Boundary terms in a cluster bound for the Hubbard model on the chain of edge-sharing hexagons at n = 1

Spin-½ electrons move on an infinite one-dimensional lattice with sites A, B, C and D in each cell. Each cell's bonds, with the far end's cell offset in brackets, are of two types:
  α (legs): A–B, C–D, B–A(1), D–C(1)
  β (rungs): A–C
Coordination numbers are 3 for A and C, and 2 for B and D.

  H = −Σ_bonds t T_ij + Σ_sites (U/2) q_i²,

with T_ij = Σ_σ (c†_iσ c_jσ + h.c.) and q_i = n_i − 1. Here t = 1 and U = 12. There is n = 1 electron per site, and e is the ground-state energy per site.

Take the cluster A0 B0 D0 A1 B1 C1, with sites numbered 1 to 6 in that order. Sites are named by position, so B1 is site B of cell 1. Which equalities between the means of equivalent operators raise its lower bound on e most, once the weights of H's own terms are optimized?

Bounds are rounded outwards (lower ones down, upper ones up). Gaps and percentages come from the printed numbers.

Averaging a ground state over the lattice's symmetries keeps its energy and gives equivalent terms equal means. The equivalent sites are A ~ C and B ~ D. So if a cluster operator h has the same total coefficient, for each type of term, as one cell of H, then 4e = ⟨h⟩, which is at least the lowest level λ of h over all sectors of particle number and Sᶻ. Particle–hole symmetry makes a chemical potential unnecessary. A cluster's means refer to the lowest state of h, or to a mixture if there are several. The cluster has the bonds α 12 24 36 45, β 46. Equal weights give
  h = −(T_12 + T_24 + T_36 + T_45 + T_46) + 4(q_1² + q_2² + q_3² + q_4² + q_5² + q_6²),
and e ≥ −0.4399. The largest sector has 400 states. Some of the means that should agree are (uncertified)
  q_1² 0.051, q_4² 0.094, q_6² 0.074;
  q_2² 0.074, q_3² 0.051, q_5² 0.049;
  T_12 0.841, T_24 0.430, T_36 0.841, T_45 0.790.
The optimized weights round to
  h = −0.85 T_12 − 1.98 T_24 − 0.05 T_36 − 1.12 T_45 − T_46 − 0.12 q_1² + 11.45 q_4² + 0.67 q_6² + 10.91 q_2² + 1.09 q_5².
With 0, 1, 2, … electrons the lowest levels are about 24.00, 10.69, 0.68, −0.50, −1.184, −1.195, −1.195, −1.195, −1.184, −0.50, 0.68, 10.69, 24.00. The proved minimum gives e ≥ −1.1955/4 ≥ −0.2989.

Upper bounds come from trial states. Uncorrelated sites, filled at random so as to minimize just the on-site terms, have energy 0. A Hartree–Fock state (local spins up to 0.49, hardly any net spin) gives e ≤ −0.2060. Matrix-product states of bond dimension 16, 40 and 100 give e ≤ −0.2517, −0.2594 and −0.2603. A gap is the distance from a lower bound to −0.2603, relative to the energy 0.2603 gained over the uncorrelated sites.

If operators F and G are equivalent in the lattice, a multiple of F − G may be added to h, and the best one forces ⟨F⟩ = ⟨G⟩. We write S_i for the spin at i, X_ij = Σ_σ (c†_iσ c_jσ + h.c.)(n_i,−σ − ½) and S_ij = ½ c†_i σ c_j + h.c. (σ being the Pauli matrices). For the five types of operator whose means disagree most, among simple ones on up to three orbitals, imposing just the most violated relation gives
  S_3·S_56 − S_5·S_34, with mean 0.135: e ≥ −0.2968;
  S_4·S_5 − S_3·S_6, with mean 0.132: e ≥ −0.2983;
  S_6·S_34 − S_4·S_56, with mean 0.131: e ≥ −0.2935;
  S_6·S_13 − S_1·S_26, with mean 0.078: e ≥ −0.2988;
  X_65 − X_13, with mean 0.042: e ≥ −0.2987.
Each step below makes such trials and keeps the best, reoptimizing all coefficients. An arrow is a translation, and ~ another symmetry.
step | F | G | their sites | ⟨F⟩, ⟨G⟩ before | both after | lower bound | its rise as a share of the starting gap
1 | S_6·S_34 | S_4·S_56 | C1 D0 A1 ~ A1 B1 C1 | −0.039, −0.170 | −0.078 | −0.2935 | 14%
2 | S_5·S_6 | S_2·S_6 | B1 C1 ~ B0 C1 | 0.215, 0.173 | 0.206 | −0.2920 | 3.9%
3 | S_4·S_5 | S_1·S_2 | A1 B1 → A0 B0 | −0.357, −0.475 | −0.433 | −0.2891 | 7.5%
4 | X_65 | X_13 | C1 B1 ~ A0 D0 | 0.037, −0.021 | 0.022 | −0.2885 | 1.6%
5 | X_56 | X_31 | B1 C1 ~ D0 A0 | 0.014, −0.040 | 0.005 | −0.2875 | 2.6%
6 | S_5·S_6 | S_3·S_4 | B1 C1 ~ D0 A1 | 0.195, 0.159 | 0.190 | −0.2870 | 1.3%
7 | X_56 | X_34 | B1 C1 ~ D0 A1 | 0.008, −0.009 | −0.004 | −0.2866 | 1.0%
8 | S_1·S_2 | S_3·S_6 | A0 B0 ~ D0 C1 | −0.429, −0.475 | −0.430 | −0.2864 | 0.5%
9 | S_1·S_3 | S_5·S_6 | A0 D0 ~ B1 C1 | 0.212, 0.196 | 0.195 | −0.2863 | 0.3%
10 | X_65 | X_43 | C1 B1 ~ A1 D0 | 0.018, 0.010 | 0.012 | −0.2862 | 0.3%
11 | S_4·S_13 | S_1·S_34 | A1 A0 D0 ~ A0 D0 A1 | 0.012, 0.001 | 0.001 | −0.2859 | 0.8%
12 | q_1 T_26 | q_6 T_13 | A0 B0 C1 ~ C1 A0 D0 | 0.023, 0.013 | 0.022 | −0.2859 | 0%

At step 2 the largest mismatch, 0.128 between S_4·S_5 and S_3·S_6, would have gained 0.0005, against 0.0015 for the one kept.

Optimizing the weights of H's terms imposes 7 relations and gives −0.2989. Whole families, with P_ij = c†_i↑ c†_i↓ c_j↓ c_j↑ + h.c., Y_ij = Σ_σ (c†_iσ c_jσ + h.c.)(n_i,−σ − n_j,−σ)² and R_kij = c†_k↑ c†_k↓ (c_i↓ c_j↑ + c_j↓ c_i↑) + h.c., add to that:
family | more relations | lower bound | share of that gap closed
+ q_k² S_i·S_j | 22 | −0.2884 | 27%
+ S_k·S_ij | 8 | −0.2925 | 17%
+ S_i·S_j | 6 | −0.2930 | 15%
+ q_i² q_j² | 6 | −0.2936 | 14%
+ P_ij | 6 | −0.2945 | 11%
+ q_i q_j | 6 | −0.2949 | 10%
+ X_ij | 8 | −0.2953 | 9.3%
+ Y_ij | 3 | −0.2965 | 6.2%
+ q_k² T_ij | 14 | −0.2965 | 6.2%
+ R_kij | 8 | −0.2973 | 4.1%
+ q_k T_ij | 8 | −0.2977 | 3.1%
+ the families on up to two orbitals together | 35 | −0.2864 | 32%
+ the families on up to three orbitals together | 95 | −0.2839 | 39%
The first eight families' largest mismatches at the optimized weights are q_6² S_4·S_5 −0.008 against q_4² S_3·S_6 −0.025; S_3·S_56 0.179 against S_5·S_34 0.044; S_4·S_5 −0.378 against S_3·S_6 −0.510; q_5² q_6² 0.013 against q_3² q_4² 0.002; P_34 −0.0001 against P_56 −0.012; q_3 q_4 −0.0001 against q_5 q_6 −0.012; X_65 0.035 against X_13 −0.007; Y_12 0.468 against Y_45 0.452.
The last row took 25 s from a warm start, and the twelve chosen relations reach 87% of its gain over their starting point.

The gap 0.0236 of the best bound splits among the terms of H by the difference of their uncertified means:
term | coefficient per site | mean in the bound | in the best trial state | part of the gap
q_i² on A and C | 3 | 0.0540 | 0.0482 | −0.0174
q_i² on B and D | 3 | 0.0410 | 0.0345 | −0.0195
T_ij on α bonds | −1 | 0.4844 | 0.4191 | 0.0653
T_ij on β bonds | −0.25 | 0.3385 | 0.3577 | −0.0048

Result: −0.2839 ≤ e ≤ −0.2603, a gap of 9.1%. The lower bound comes from adding the families on up to three orbitals together, by a separate certificate that is not shown. The best mean-field energy found, −0.2060, is too high by 0.0543 to 0.0779.